Matching powers in a factorization for a Morse-like well

(a) A particle on the line has H = −d²/dx² + V with V = 4e^(−4x) + 2e^(−3x) − (47/4)e^(−2x) − (5/2)e^(−x) (ħ²/2m = 1). E₀ is its lowest energy. Choose the factorization so as to cancel as much of V as possible. Does it give E₀ exactly?
(b) As in (a), with V = 4e^(−4x) + 8e^(−3x) − 8e^(−2x) − 10e^(−x).
(c) As in (a), with V = 4e^(−4x) + 12e^(−3x) − 3e^(−2x) − 15e^(−x).

Bounds are rounded outwards (lower ones down, upper ones up). Percentages come from the rounded numbers as printed.

(a) Put y = e^(−x) > 0, so that y′ = −y and V = 4y⁴ + 2y³ − 47y²/4 − 5y/2.

For real W(x), integrating ‖ψ′ + Wψ‖² by parts gives H = A†A + U, with A = d/dx + W and U = V + W′ − W². As A†A ≥ 0, E₀ ≥ inf U, and a number lies under U if the difference can be written with no negative term. Take W = ay² + by + k, and cancel the coefficients in U of
  y⁴: 4 − a² = 0, take a = −2
  y³: 2 − 2ab = 4b + 2 = 0, so b = −1/2
  y²: −2ak − b² − 2a − 47/4 = 4k − 8 = 0, so k = 2

With W = −2y² − y/2 + 2,
  W′ = 4y² + y/2 and W² = 4y⁴ + 2y³ − 31y²/4 − 2y + 4
  U = −4
is constant. A annihilates χ = exp(−∫W), and W runs from −∞ to 2, so χ decays at both ends. So E₀ = −4 exactly.

For comparison: take ψ = (1 − 2y/5)φ with φ = y^(7/2) e^(−7y/2), so that ψ′/φ = −7y²/5 + 53y/10 − 7/2. Averaging over the normalized φ², ⟨yⁿ⁺¹⟩/⟨yⁿ⟩ = (n + 7)/7, so ⟨y⟩ = 1, ⟨y²⟩ = 8/7, ⟨y³⟩ = 72/49, ⟨y⁴⟩ = 720/343, ⟨y⁵⟩ = 7920/2401 and ⟨y⁶⟩ = 95040/16807. Then
  norm = ⟨4y²/25 − 4y/5 + 1⟩ = 32/175 − 4/5 + 1 = 67/175
  kinetic = ⟨49y⁴/25 − 371y³/25 + 3789y²/100 − 371y/10 + 49/4⟩ = 144/35 − 3816/175 + 7578/175 − 371/10 + 49/4 = 533/700
  potential = ⟨16y⁶/25 − 72y⁵/25 + 13y⁴/25 + 11y³ − 39y²/4 − 5y/2⟩ = 304128/84035 − 114048/12005 + 1872/1715 + 792/49 − 78/7 − 5/2 = −76271/33614
and E₀ ≤ (533/700 − 76271/33614)/(67/175) < −3.937. That is too high by 1.6% of the binding energy.

(b) Put y = e^(−x) > 0, so that y′ = −y and V = 4y⁴ + 8y³ − 8y² − 10y.

Take W = ay² + by + k, and cancel the coefficients in U of
  y⁴: 4 − a² = 0, take a = −2
  y³: 8 − 2ab = 4b + 8 = 0, so b = −2
  y²: −2ak − b² − 2a − 8 = 4k − 8 = 0, so k = 2

With W = −2y² − 2y + 2,
  W′ = 4y² + 2y and W² = 4y⁴ + 8y³ − 4y² − 8y + 4
  U = −4
is constant. A annihilates χ = exp(−∫W), and W runs from −∞ to 2, so χ decays at both ends. So E₀ = −4 exactly.

For comparison: take ψ = φ = y³ e^(−5y), so that ψ′/φ = 5y − 3. Averaging over the normalized φ², ⟨yⁿ⁺¹⟩/⟨yⁿ⟩ = (n + 6)/10, so ⟨y⟩ = 3/5, ⟨y²⟩ = 21/50, ⟨y³⟩ = 42/125 and ⟨y⁴⟩ = 189/625. Then
  kinetic = ⟨25y² − 30y + 9⟩ = 21/2 − 18 + 9 = 3/2
  potential = ⟨4y⁴ + 8y³ − 8y² − 10y⟩ = 756/625 + 336/125 − 84/25 − 6 = −3414/625
and E₀ ≤ 3/2 − 3414/625 = −4953/1250 < −3.962. That is too high by 1.1% of the zero-point energy (3.39).

(c) Put y = e^(−x) > 0, so that y′ = −y and V = 4y⁴ + 12y³ − 3y² − 15y.

Take W = ay² + by + k, and cancel the coefficients in U of
  y⁴: 4 − a² = 0, take a = −2
  y³: 12 − 2ab = 4b + 12 = 0, so b = −3
  y²: −2ak − b² − 2a − 3 = 4k − 8 = 0, so k = 2

With W = −2y² − 3y + 2,
  W′ = 4y² + 3y and W² = 4y⁴ + 12y³ + y² − 12y + 4
  U = −4
is constant. A annihilates χ = exp(−∫W), and W runs from −∞ to 2, so χ decays at both ends. So E₀ = −4 exactly.

For comparison: take ψ = φ = y^(11/4) e^(−11y/2), so that ψ′/φ = 11y/2 − 11/4. Averaging over the normalized φ², ⟨yⁿ⁺¹⟩/⟨yⁿ⟩ = (2n + 11)/22, so ⟨y⟩ = 1/2, ⟨y²⟩ = 13/44, ⟨y³⟩ = 195/968 and ⟨y⁴⟩ = 3315/21296. Then
  kinetic = ⟨121y²/4 − 121y/4 + 121/16⟩ = 143/16 − 121/8 + 121/16 = 11/8
  potential = ⟨4y⁴ + 12y³ − 3y² − 15y⟩ = 3315/5324 + 585/242 − 39/44 − 15/2 = −7116/1331
and E₀ ≤ 11/8 − 7116/1331 < −3.9713. That is too high by 0.95% of the zero-point energy (3.01).